BHe⁶⁺ at a bond length of 1, lowest π state: a lower bound from the local energy of a combination of Slater functions

An electron moves around these fixed nuclei, with positions (x, y, z) in bohr:
  1: charge 5 at (0, 0, −0.06)
  2: charge 2 at (0, 0, 0.94)
E is the lowest level that is odd in x. In atomic units, without the constant repulsion between the nuclei, H = −∇²/2 + V, where V is the sum over the nuclei of −(charge)/(distance from the nucleus). The lowest such state is χ = x times a positive function, as it has no nodes beyond those that its symmetry forces. Since ∇²χ = 0, ∇²(χf) = χΔf, where Δf = ∇²f + 2∇χ·∇f/χ.
A variational calculation with many Gaussians gives E ≈ −4.829 (computed). The task is to prove a lower bound without a basis set.

Terms that are alike share a coefficient, and are written as sums:
  Σ is over all the nuclei
  Σ_A is over nucleus 1
  Σ_B is over nucleus 2
  Σ_K is over the pair (1, 2), 1.0 apart
Inside a sum, a is the electron's distance from the first nucleus and b from the second. So |∇a| = 1 and Δa = 4/a, and c = ∇a·∇b is the cosine of the angle between the directions to the two nuclei. Also r² = x² + y² + z².

For a positive function P, which may have cusps but no kink across a surface, the local energy of φ = χP is
  W = Hφ/φ = V − ΔP/(2P).
For any state ψ of this symmetry, integration by parts gives ⟨ψ|H − W|ψ⟩ = ∫|∇ψ − ψ∇φ/φ|²/2 ≥ 0, so E ≥ inf W (Barta's inequality). If P is a linear combination of fixed functions, W ≥ a given bound is one linear constraint on the coefficients for each point, so the best bound comes from linear programs, and needs no integrals. Only a few constraints are active. Adding a multiple of f to P changes W at the rate ((V − W)f − Δf/2)/P. The sum of these rates, weighted by the active constraints' Lagrange multipliers, is the rate at which the best bound starts to change, so it gives the coefficient's sign. The exception is an f that outgrows P far away, as a negative coefficient would then make P negative. Limits are for ε → 0⁺. Where W diverges, the constraint is that its leading coefficient is not negative, and the rates are those of that coefficient. The rates use the printed coefficients. Multipliers and optimized values are only computed. The multipliers add up to 1, apart from those where W diverges, and negligible ones are left out. “Proved” means that P > 0 and W ≥ the bound were verified for all configurations by interval arithmetic on boxes, with 1/r as a coordinate far away, and with each pole bounded through its coefficient. Proved bounds are rounded down, and the gaps and their percentages come from the bounds and E as printed.

Far away, W tends to −k²/2 if P falls off as exp(−kr), so the bound can only approach E if k ≤ √(−2E) ≈ 3.11. Start with equal orbitals on all the nuclei, P = Σ(exp(−2.9a)). At a nucleus, W has a pole with coefficient 5.8/P minus the charge. For one nucleus of each kind:
  nucleus 1: P ≈ 1.055, coefficient 0.498
  nucleus 2: P ≈ 1.055, coefficient 3.498
No pole is negative, and E ≥ −7.3 is proved, which leaves a gap of 2.5 to the computed E. W is lowest at (0, 0, 0.3), 0.36 from nucleus 1, which is constraint (1).

Each new term comes from a scan of simple ones, with exponents and constants sized from the variational calculation. Every candidate in turn is added, with all the coefficients roughly optimized, and is set aside if that fails or makes them very large. One of the rest is picked by how close its bound comes to the computed E, with a penalty for a long formula. The other candidates shown are sampled afterwards, favouring those that gain, but leaving out any that beat it or nearly tie. Pairs of the candidates shown are tried too, though some may be skipped. A pair is kept only if it looks clearly better than those tried that include the term picked and have no tiny coefficient. The search also tries dropping a term that it added earlier. These tries are reported only when they are adopted.

Round 1. About 50 candidates are tried for a term βf, including these:
  f = Σ_K(exp(−2.32a − 0.58b)), Δf = Σ_K((−9.28/a − 2.32/b + 0.3364(17 + 8c)) exp(−2.32a − 0.58b)).
  f = r² exp(−2.9√(0.5 + r²)), Δf = (10 + 8.41r⁴/(0.5 + r²) + 2.9r⁴/((0.5 + r²)√(0.5 + r²)) − 26.1r²/√(0.5 + r²)) exp(−2.9√(0.5 + r²)). It outgrows P far away, so β ≥ 0.
  f = Σ_K(exp(−1.45a − 2.9b)), Δf = Σ_K((−5.8/a − 11.6/b + 2.1025(5 + 4c)) exp(−1.45a − 2.9b)).
  f = Σ_K(exp(−2a − 2b)), Δf = Σ_K((−8/a − 8/b + 8 + 8c) exp(−2a − 2b)).
  f = exp(−2.9√(2 + r²)), Δf = (8.41r²/(2 + r²) + 2.9r²/((2 + r²)√(2 + r²)) − 14.5/√(2 + r²)) exp(−2.9√(2 + r²)).
  f = exp(−4√(2 + r²)), Δf = (16r²/(2 + r²) + 4r²/((2 + r²)√(2 + r²)) − 20/√(2 + r²)) exp(−4√(2 + r²)).
With all the coefficients optimized again:
  f | rate at (1) | best β | bound
  Σ_K(exp(−2.32a − 0.58b)) | 2.0 | 2.5 | −5.25
  r² exp(−2.9√(0.5 + r²)) | −0.94 | no gain (meaning under about 1% of what is left to gain)
  Σ_K(exp(−1.45a − 2.9b)) | 1.2 | 2.4 | −6.14
  Σ_K(exp(−2a − 2b)) | 2.0 | 2.3 | −5.55
  exp(−2.9√(2 + r²)) | −0.15 | −1.2 | −7.13
  exp(−4√(2 + r²)) | −0.020 | −36 | −6.70
Keep Σ_K(exp(−2.32a − 0.58b)), so that P = Σ(exp(−2.9a)) + β Σ_K(exp(−2.32a − 0.58b)).
With β = 2.53, E ≥ −5.26 is proved, which leaves a gap of 0.43.
At the optimum, the active constraints are:
  (1) (0.3, 0, 0.3), 0.47 from nucleus 1: multiplier 0.81
  (2) (0, 0, −0.13), 0.070 from nucleus 1: multiplier 0.19

Round 2. About 50 candidates are tried for a term γf, including these:
  f = Σ_B(exp(−2.9a)), Δf = Σ_B((8.41 − 11.6/a) exp(−2.9a)).
  f = Σ_K((a − b) exp(−2.9a)), Δf = Σ_K((4/a − 11.6(a − b)/a − 4/b + 5.8(c − 1) + 8.41(a − b)) exp(−2.9a)).
  f = Σ_A(a² exp(−2.9a)), Δf = Σ_A((10 − 23.2a + 8.41a²) exp(−2.9a)). It outgrows P far away, so γ ≥ 0.
  f = z exp(−4√(0.5 + r²)), Δf = (16r²z/(0.5 + r²) + 4r²z/((0.5 + r²)√(0.5 + r²)) − 28z/√(0.5 + r²)) exp(−4√(0.5 + r²)).
  f = Σ_K(exp(−1.45a − 1.45b)/(a + b)), Δf = Σ_K((−5.8/(a(a + b)) − 5.8/(b(a + b)) + 4.205(1 + c)/(a + b) − 4/(a(a + b)²) − 4/(b(a + b)²) + 5.8(1 + c)/(a + b)² + 4(1 + c)/(a + b)³) exp(−1.45a − 1.45b)).
  f = Σ_K((a + b)² exp(−1.45a − 1.45b)), Δf = Σ_K((8(a + b)/a − 5.8(a + b)²/a + 8(a + b)/b − 5.8(a + b)²/b + 4(1 + c) − 11.6(1 + c)(a + b) + 4.205(1 + c)(a + b)²) exp(−1.45a − 1.45b)). It outgrows P far away, so γ ≥ 0.
With all the coefficients optimized again:
  f | rates at (1), (2) | weighted sum | best γ | bound
  Σ_B(exp(−2.9a)) | −0.57, −1.5 | −0.75 | −0.63 | −5.02
  Σ_K((a − b) exp(−2.9a)) | 0.73, −15 | −2.3 | −0.94 | −4.96
  Σ_A(a² exp(−2.9a)) | −0.62, −1.8 | −0.84 | no gain
  z exp(−4√(0.5 + r²)) | 0.069, 0.18 | 0.090 | 1.1 | −5.16
  Σ_K(exp(−1.45a − 1.45b)/(a + b)) | 0.75, −0.80 | 0.46 | 0.26 | −5.21
  Σ_K((a + b)² exp(−1.45a − 1.45b)) | −2.4, −9.2 | −3.7 | no gain
Keep Σ_K((a − b) exp(−2.9a)), so that P = Σ(exp(−2.9a)) + β Σ_K(exp(−2.32a − 0.58b)) + γ Σ_K((a − b) exp(−2.9a)).
With γ = −0.9 and β = 12.2, E ≥ −4.96 is proved, which leaves a gap of 0.13.
At the optimum, the active constraints are:
  (1) (0.6, 0, 0.6), 0.69 from nucleus 2: multiplier 0.83
  (2) (0, 0, −0.4), 0.34 from nucleus 1: multiplier 0.17

Round 3. So far k = 2.9. Try other values in P = Σ(exp(−ka)) + β Σ_K(exp(−0.8ka − 0.2kb)) + γ Σ_K((a − b) exp(−ka)), optimizing the coefficients for each:
  k = 2.2: −9.253
  k = 2.4: −7.562
  k = 2.7: set aside (meaning that the optimization failed, or made a coefficient far larger)
  k = 2.9: −4.959
  k = 3.1: −5.076
So k stays at 2.9.

Round 4. About 50 candidates are tried for a term δf, including these:
  f = Σ_K((a + b)² exp(−1.45a − 1.45b)). It outgrows P far away, so δ ≥ 0.
  f = Σ_K((b − a) exp(−2.9b)), Δf = Σ_K((−4/a + 4/b − 11.6(b − a)/b + 5.8(c − 1) + 8.41(b − a)) exp(−2.9b)).
  f = z² exp(−2.9√(0.5 + r²))/(0.5 + r²), Δf = (2/(0.5 + r²) − 26.1z²/((0.5 + r²)√(0.5 + r²)) − 18z²/(0.5 + r²)² + 8.41r²z²/(0.5 + r²)² + 14.5r²z²/((0.5 + r²)²√(0.5 + r²)) + 8r²z²/(0.5 + r²)³) exp(−2.9√(0.5 + r²)).
  f = Σ_K(ab exp(−1.45a − 1.45b)), Δf = Σ_K((4a/b + 4b/a − 2.9a(3 + c) − 2.9b(3 + c) + 2c + 4.205ab(1 + c)) exp(−1.45a − 1.45b)). It outgrows P far away, so δ ≥ 0.
  f = Σ_K(b exp(−2.9a)), Δf = Σ_K((4/b − 11.6b/a + 8.41b − 5.8c) exp(−2.9a)). It outgrows P far away, so δ ≥ 0.
  f = Σ_K((b² − a²) exp(−4b)), Δf = Σ_K((16a²/b − 32b − 16a² + 16ac + 16b²) exp(−4b)).
One more from the sample is left out, because its weighted sum of rates is unreliable.
With all the coefficients optimized again:
  f | rates at (1), (2) | weighted sum | best δ | bound
  Σ_K((a + b)² exp(−1.45a − 1.45b)) | −0.34, −0.61 | −0.39 | no gain
  Σ_K((b − a) exp(−2.9b)) | 0.16, −0.042 | 0.13 | 0.47 | −4.899
  z² exp(−2.9√(0.5 + r²))/(0.5 + r²) | 0.045, 0.053 | 0.046 | 1.4 | −4.922
  Σ_K(ab exp(−1.45a − 1.45b)) | −0.060, −0.18 | −0.080 | no gain
  Σ_K(b exp(−2.9a)) | −0.19, 0.41 | −0.088 | no gain
  Σ_K((b² − a²) exp(−4b)) | 0.20, −0.021 | 0.16 | 0.31 | −4.916
Keep Σ_K((b − a) exp(−2.9b)), so that P = Σ(exp(−2.9a)) + β Σ_K(exp(−2.32a − 0.58b)) + γ Σ_K((a − b) exp(−2.9a)) + δ Σ_K((b − a) exp(−2.9b)).
With δ = 0.46, γ = −0.87 and β = 10.6, E ≥ −4.9 is proved, which leaves a gap of 0.071.
At the optimum, the active constraints are:
  (1) (0.7, 0, 0.5), 0.83 from nucleus 2: multiplier 0.68
  (2) (0.4, 0, −0.3), 0.47 from nucleus 1: multiplier 0.31
  (3) (0, 0, 1.3), 0.36 from nucleus 2: multiplier 0.01

Round 5. About 45 candidates are tried for a term ηf, including these:
  f = Σ_B(a³ exp(−2.9a)), Δf = Σ_B((18a − 29a² + 8.41a³) exp(−2.9a)). It outgrows P far away, so η ≥ 0.
  f = Σ_K(exp(−1.45a − 1.45b)), Δf = Σ_K((−5.8/a − 5.8/b + 4.205(1 + c)) exp(−1.45a − 1.45b)).
  f = Σ_A(a³ exp(−2.9a)), Δf = Σ_A((18a − 29a² + 8.41a³) exp(−2.9a)). It outgrows P far away, so η ≥ 0.
  f = exp(−2.9√(2 + r²)).
  f = Σ_K(exp(−5a − 5b)), Δf = Σ_K((−20/a − 20/b + 50 + 50c) exp(−5a − 5b)).
  f = Σ_K(exp(−2.9a)/(1 + b)), Δf = Σ_K((−11.6/(a(1 + b)) + 8.41/(1 + b) − 4/(b(1 + b)²) + 5.8c/(1 + b)² + 2/(1 + b)³) exp(−2.9a)).
One more from the sample is left out, because its weighted sum of rates is unreliable.
With all the coefficients optimized again:
  f | rates at (1), (2), (3) | weighted sum | best η | bound
  Σ_B(a³ exp(−2.9a)) | −0.15, −0.13, −1.1 | −0.15 | no gain
  Σ_K(exp(−1.45a − 1.45b)) | 0.072, −0.092, 0.24 | 0.023 | 0.58 | −4.896
  Σ_A(a³ exp(−2.9a)) | −0.13, −0.26, −0.24 | −0.17 | no gain
  exp(−2.9√(2 + r²)) | −0.00075, −0.018, −0.019 | −0.0063 | −3.2 | −4.887
  Σ_K(exp(−5a − 5b)) | −0.0024, −0.0015, −0.0063 | −0.0022 | −4.2 | −4.892
  Σ_K(exp(−2.9a)/(1 + b)) | −0.014, 0.021, −0.073 | −0.0037 | no gain
Keep exp(−2.9√(2 + r²)), so that P = Σ(exp(−2.9a)) + β Σ_K(exp(−2.32a − 0.58b)) + γ Σ_K((a − b) exp(−2.9a)) + δ Σ_K((b − a) exp(−2.9b)) + η exp(−2.9√(2 + r²)).
With η = −3, δ = 0.47, γ = −0.7 and β = 10, E ≥ −4.889 is proved, which leaves a gap of 0.060.

In all, P = Σ(exp(−2.9a)) + 10 Σ_K(exp(−2.32a − 0.58b)) − 0.7 Σ_K((a − b) exp(−2.9a)) + 0.47 Σ_K((b − a) exp(−2.9b)) − 3 exp(−2.9√(2 + r²))
gives E ≥ −4.889. The gap is 1.2% of the binding energy, −E.